20 free fermions in a polyomino of 15 squares

· · A · · ·
B C D E · ·
F G H I · ·
J K L M N O

A to O are unit squares. Spinless fermions fill the lowest 20 levels λₙ of the continuum −∇² in their union, which has hard walls. Bound each level and the total energy. Which level is sin πx sin πy?

Bounds are rounded outwards (lower ones down, upper ones up). Gaps and percentages come from the printed bounds.

With area 15, the Li–Yau bound on the sum is 2π×20²/15 ≥ 167.5. Cutting the region into rectangles, and freeing each side that isn't entirely wall, lowers every level. A rectangle's levels are π² times the sum of (half-waves/length)² along x and y:

piece | size | hard on | levels/π²
A | 1×1 | left, right, top | 1 + (1/2)² = 5/4; too high: 1 + (3/2)² = 13/4
BCDEFGHIJKLM | 4×3 | left, bottom | (1/8)² + (1/6)² = 25/576; (3/8)² + (1/6)² = 97/576; (1/8)² + (1/2)² = 17/64; (3/8)² + (1/2)² = 25/64; (5/8)² + (1/6)² = 241/576; (5/8)² + (1/2)² = 41/64; (1/8)² + (5/6)² = 409/576; (7/8)² + (1/6)² = 457/576; (3/8)² + (5/6)² = 481/576; (7/8)² + (1/2)² = 65/64; (5/8)² + (5/6)² = 625/576; (9/8)² + (1/6)² = 745/576; (1/8)² + (7/6)² = 793/576; (7/8)² + (5/6)² = 841/576; (3/8)² + (7/6)² = 865/576; (9/8)² + (1/2)² = 97/64; (5/8)² + (7/6)² = 1009/576; too high: (11/8)² + (1/6)² = 1105/576
NO | 2×1 | right, bottom, top | (1/4)² + 1 = 17/16; (3/4)² + 1 = 25/16; too high: (5/4)² + 1 = 41/16

Hard partitions raise every level:

piece | size | levels/π²
A | 1×1 | 1 + 1 = 2; too high: 1 + 2² = 5
BCDEFGHIJKLM | 4×3 | (1/4)² + (1/3)² = 25/144; (1/2)² + (1/3)² = 13/36; (1/4)² + (2/3)² = 73/144; (3/4)² + (1/3)² = 97/144; (1/2)² + (2/3)² = 25/36; (3/4)² + (2/3)² = 145/144; (1/4)² + 1 = 17/16; 1 + (1/3)² = 10/9; (1/2)² + 1 = 5/4; 1 + (2/3)² = 13/9; (3/4)² + 1 = 25/16; (5/4)² + (1/3)² = 241/144; (1/4)² + (4/3)² = 265/144; 1 + 1 = 2; (5/4)² + (2/3)² = 289/144; (1/2)² + (4/3)² = 73/36; (3/4)² + (4/3)² = 337/144; too high: (3/2)² + (1/3)² = 85/36
NO | 2×1 | (1/2)² + 1 = 5/4; 1 + 1 = 2; too high: (3/2)² + 1 = 13/4

Crouzeix–Raviart levels μₙ on triangles of diameter at most h give 1/λₙ ≤ 1/μₙ + (0.1893h)² (Liu). This proves λ₂₂ ≥ 23.7, which lets the Lehmann–Goerisch method turn 21 piecewise polynomial Ritz functions into lower bounds. Level by level, there are four lower bounds and two upper ones:

n | ≥ cut | ≥ enclosing 6×4 box | ≥ Liu | ≥ Lehmann | ≤ Ritz | ≤ partitioned
1 | 0.42 | 0.89 | 1.64 | 1.6516 | 1.6517 | 1.72
2 | 1.66 | 1.71 | 3.47 | 3.4914 | 3.4915 | 3.57
3 | 2.62 | 2.74 | 4.66 | 4.7055 | 4.7056 | 5.01
4 | 3.85 | 3.08 | 6.37 | 6.4254 | 6.4255 | 6.65
5 | 4.12 | 3.56 | 6.64 | 6.6960 | 6.6961 | 6.86
6 | 6.32 | 4.93 | 8.91 | 9.0359 | 9.0361 | 9.94
7 | 7.00 | 5.00 | 9.65 | 9.7678 | 9.7680 | 10.49
8 | 7.83 | 5.82 | 10.47 | 10.5772 | 10.5773 | 10.97
9 | 8.24 | 6.64 | 11.33 | 11.4420 | 11.4422 | 12.34
10 | 10.02 | 6.85 | 11.82 | 11.9589 | 11.9591 | 12.34
11 | 10.48 | 7.47 | 13.37 | 13.5502 | 13.5503 | 14.26
12 | 10.70 | 8.01 | 13.68 | 13.8834 | 13.8836 | 15.43
13 | 12.33 | 9.32 | 15.19 | 15.4325 | 15.4327 | 16.52
14 | 12.76 | 9.93 | 15.74 | 15.9796 | 15.9799 | 18.17
15 | 13.58 | 10.14 | 16.85 | 17.0974 | 17.0978 | 19.74
16 | 14.41 | 10.48 | 18.14 | 18.4002 | 18.4012 | 19.74
17 | 14.82 | 10.96 | 19.29 | 19.6608 | 19.6619 | 19.74
18 | 14.95 | 12.33 | 19.35 | 19.7391 | 19.7393 | 19.81
19 | 15.42 | 12.33 | 19.59 | 19.9335 | 19.9352 | 20.02
20 | 17.28 | 12.40 | 21.96 | 22.4233 | 22.4311 | 23.10

Below, bracketing sums the cut and partitioned columns, and the finer Liu row and the last row sum theirs. The other rows are separate runs. Rows with a polynomial degree use Lehmann–Goerisch and Ritz, on meshes that are plain or graded towards the re-entrant corners. Liu's totals are compared with the last upper bound.

method | size | total ≥ | total ≤ | gap/upper | time
bracketing | 3 and 3 pieces | 188 | 267 | 30% | –
Liu, h = 0.50 | 340 edges | 205.2 | – | 19% | 70 ms
Liu, h = 0.13 | 5680 edges | 248.1 | – | 1.5% | 1.0 s
degree 2 | 101 functions | no bound, as Ritz value 21 is 26.63 | 272.4 | – | 9 ms
degree 3 | 241 functions | 238 | 254 | 6.3% | 40 ms
degree 3, graded | 547 functions | 242 | 253 | 4.3% | 60 ms
degree 5, graded | 2441 functions | 251.851 | 251.867 | 0.0064% | 0.2 s

The function sin πx sin πy vanishes on every grid line, so 2π² = 19.739… is an exact level. Only the enclosure of λ₁₈ contains it, so it is that level, and simple. It has 15 nodal domains, where Courant's theorem allows 18.